Ground-state bootstrap of a circuit of four Josephson junctions on three islands

Superconducting islands 1, 2 and 3 and the ground, 0, are joined by the junctions 1–2, 1–3, 2–0 and 2–3 (area 0.5, flux phase π). A junction of the default area, 1, has capacitance C and Josephson energy 2, in units of e²/2C. A further capacitance 2C joins each of 1–0, 2–0 and 3–0. H = 4nᵀc⁻¹n + V, where c is the capacitance matrix in units of C, nⱼ = −i ∂/∂φⱼ counts Cooper pairs, with no cut-off, and
  V = −2 cos φ₂ − 2 cos(φ₁ − φ₃) − 2 cos(φ₁ − φ₂) + cos(φ₂ − φ₃).
Bound the ground energy E₀ on both sides.

Bounds, including derived ones, are rounded outwards (lower ones down, upper ones up). Gaps and growth factors come from the printed numbers.

Here c = [4, −1, −1; −1, 4.5, −0.5; −1, −0.5, 3.5], so the charging energy is (62n₁² + 32n₁n₂ + 40n₁n₃ + 52n₂² + 24n₂n₃ + 68n₃²)/53. The ground state is invariant under (φ₁, φ₂, φ₃) → (−φ₁, −φ₂, −φ₃). For an angle θ, write i[H, θ] = 2κm with [θ, m] = i, and V′ = i[m, V]. The stationarity of m sin tθ is the recursion 2κt⟨m cos tθ m⟩ = ⟨V′ sin tθ⟩ − ½κt³⟨cos tθ⟩. For instance, at t = 1:
  θ = φ₁ − φ₃: κ = 90/53, m = (21n₁ + 2n₂ − 24n₃)/45, V′ = (4 sin φ₂ + 90 sin(φ₁ − φ₃) + 38 sin(φ₁ − φ₂) − 26 sin(φ₂ − φ₃))/45
    ⟨m cos θ m⟩ = (2385 − 2025⟨cos(φ₁ − φ₃)⟩ − 689⟨cos(φ₁ − φ₂)⟩ + 1007⟨cos(φ₂ − φ₃)⟩ − 106⟨cos(φ₁ + φ₂ − φ₃)⟩ + 106⟨cos(φ₁ − φ₂ − φ₃)⟩ − 2385⟨cos(2φ₁ − 2φ₃)⟩ − 1007⟨cos(2φ₁ − φ₂ − φ₃)⟩ + 689⟨cos(φ₁ + φ₂ − 2φ₃)⟩)/8100
  θ = φ₁ − φ₂: κ = 82/53, m = (23n₁ − 18n₂ + 4n₃)/41, V′ = (−36 sin φ₂ + 38 sin(φ₁ − φ₃) + 82 sin(φ₁ − φ₂) + 22 sin(φ₂ − φ₃))/41
    ⟨m cos θ m⟩ = (2173 + 954⟨cos φ₁⟩ − 583⟨cos(φ₁ − φ₃)⟩ − 1681⟨cos(φ₁ − φ₂)⟩ + 1007⟨cos(φ₂ − φ₃)⟩ − 954⟨cos(φ₁ − 2φ₂)⟩ − 1007⟨cos(2φ₁ − φ₂ − φ₃)⟩ − 2173⟨cos(2φ₁ − 2φ₂)⟩ + 583⟨cos(φ₁ − 2φ₂ + φ₃)⟩)/6724

For a real periodic F, H is the local energy ε = (H exp F)/exp F plus a positive form in the operators ∂ⱼ − ∂ⱼF. Take
  F = 0.8 cos φ₂ + 0.5 cos(φ₁ − φ₃) + 0.5 cos(φ₁ − φ₂) − 0.2 cos(φ₂ − φ₃)
  ∂₁F = −0.5 sin(φ₁ − φ₃) − 0.5 sin(φ₁ − φ₂)
  ∂₂F = −0.8 sin φ₂ + 0.5 sin(φ₁ − φ₂) + 0.2 sin(φ₂ − φ₃)
  ∂₃F = 0.5 sin(φ₁ − φ₃) − 0.2 sin(φ₂ − φ₃)
  ε = (−4006 − 1440 cos φ₁ − 6440 cos φ₂ + 640 cos φ₃ − 5660 cos(φ₁ − φ₃) − 5980 cos(φ₁ − φ₂) + 1664 cos 2φ₂ + 2430 cos(φ₂ − φ₃) + 160 cos(φ₁ + φ₂ − φ₃) − 160 cos(φ₁ − φ₂ − φ₃) + 1440 cos(φ₁ − 2φ₂) − 640 cos(2φ₂ − φ₃) + 1125 cos(2φ₁ − 2φ₃) + 950 cos(2φ₁ − φ₂ − φ₃) + 1025 cos(2φ₁ − 2φ₂) − 520 cos(φ₁ + φ₂ − 2φ₃) − 440 cos(φ₁ − 2φ₂ + φ₃) + 192 cos(2φ₂ − 2φ₃))/5300
A sum of squares proves ε ≥ −3.07, so E₀ ≥ −3.07. With more harmonics,
  F = 0.13 cos φ₁ + cos φ₂ + 0.55 cos(φ₁ − φ₃) + 0.51 cos(φ₁ − φ₂) − 0.04 cos 2φ₂ − 0.18 cos(φ₂ − φ₃) − 0.02 cos(φ₁ − 2φ₂)
  ε = (−525633 − 104408 cos φ₁ − 516862 cos φ₂ + 41970 cos φ₃ + 5239 cos 2φ₁ + 35488 cos(φ₁ + φ₂) − 524608 cos(φ₁ − φ₃) − 593520 cos(φ₁ − φ₂) + 177580 cos 2φ₂ − 5760 cos(φ₂ + φ₃) + 250610 cos(φ₂ − φ₃) + 30030 cos(2φ₁ − φ₃) + 30498 cos(2φ₁ − φ₂) − 1664 cos(φ₁ + 2φ₂) + 22936 cos(φ₁ + φ₂ − φ₃) − 936 cos(φ₁ − φ₂ + φ₃) − 25024 cos(φ₁ − φ₂ − φ₃) + 144064 cos(φ₁ − 2φ₂) − 41600 cos 3φ₂ − 68260 cos(2φ₂ − φ₃) + 136125 cos(2φ₁ − 2φ₃) + 106590 cos(2φ₁ − φ₂ − φ₃) + 105861 cos(2φ₁ − 2φ₂) − 1760 cos(φ₁ + 2φ₂ − φ₃) − 51480 cos(φ₁ + φ₂ − 2φ₃) − 40392 cos(φ₁ − 2φ₂ + φ₃) + 1760 cos(φ₁ − 2φ₂ − φ₃) − 32288 cos(φ₁ − 3φ₂) + 1664 cos 4φ₂ + 5760 cos(3φ₂ − φ₃) + 15552 cos(2φ₂ − 2φ₃) − 3740 cos(2φ₁ − 2φ₂ − φ₃) − 12036 cos(2φ₁ − 3φ₂) + 3024 cos(φ₁ − 3φ₂ + φ₃) + 1408 cos(φ₁ − 4φ₂) + 412 cos(2φ₁ − 4φ₂))/530000
Now ε ≥ −2.82, so E₀ ≥ −2.82.

At level L, an operator O combines products of up to L of V's exponentials, and of up to L − 1 with one nⱼ. Every state has ⟨O†O⟩ ≥ 0, and the ground state is stationary and has ⟨O†[H, O]⟩ ≥ 0 too. The least and greatest ⟨H⟩ that they allow bound E₀, by exactly checked semidefinite duals. The gap is from the lower bound to the best trial energy, relative to the energy gained from V, −E₀ ≈ 2.48.

L | operators | lower, from ⟨O†O⟩ alone | lower | upper | gap | seconds
1 | 12 | −2.87 | −2.75 | none | 0.11 | 0.07
2 | 62 | −2.517 | −2.4881 | −1.45 | 0.0040 | 4

Trial states give E₀ ≤ −1.92 (a product state) and E₀ ≤ −2.4782 (all |nⱼ| ≤ 9). With constraints left out at level 2:

restriction | lower | distance from the best trial energy grows by
no exponential multiplies an nⱼ | −2.546 | ×6.8
⟨O†[H, O]⟩ ≥ 0 only at level 1, stationarity kept | −2.514 | ×3.6
no new operator uses φ₁ − φ₃ | −2.525 | ×4.7
no new operator uses φ₁ − φ₂ | −2.527 | ×4.9
no new operator uses φ₂ | −2.561 | ×8.4

The constraints bound other means too. The last two columns are uncertified.

mean of | certified at level 2, with ⟨H⟩ ≤ the trial energy | an optimum of ⟨O†O⟩ ≥ 0 at level 1 | product state
cos(φ₁ − φ₂) | [0.581, 0.643] | 0.62 | 0.60
cos(φ₁ − φ₃) | [0.499, 0.589] | 0.57 | 0.34
cos φ₂ | [0.744, 0.766] | 0.76 | 0.80
cos(φ₂ − φ₃) | [0.234, 0.333] | 0.21 | 0.36
n₁² | [0.429, 0.506] | 0.37 | 0.44
n₁n₂ | [−0.215, −0.174] | −0.14 | 0 within 10⁻⁴
n₃² | [0.152, 0.223] | 0.14 | 0.11

The mean of cos(φ₂ − φ₃) is provably positive, so that term is frustrated. O = −sin φ₂ + 0.6 sin(φ₁ − φ₃) − sin(φ₁ − φ₂) + 0.6 sin(φ₂ − φ₃) has zero mean, ⟨O[H, O]⟩ ≤ 1.659 and ⟨O²⟩ ≥ 1.268, so E₁ − E₀ ≤ 1.309 (diagonalization gives 0.821). With a flux phase of 0 on junction 2–3 instead, level 2 and a trial state put E₀ in [−3.561, −3.549], lower by at least 1.06. Second-order perturbation theory gives −4.78, which is provably too low.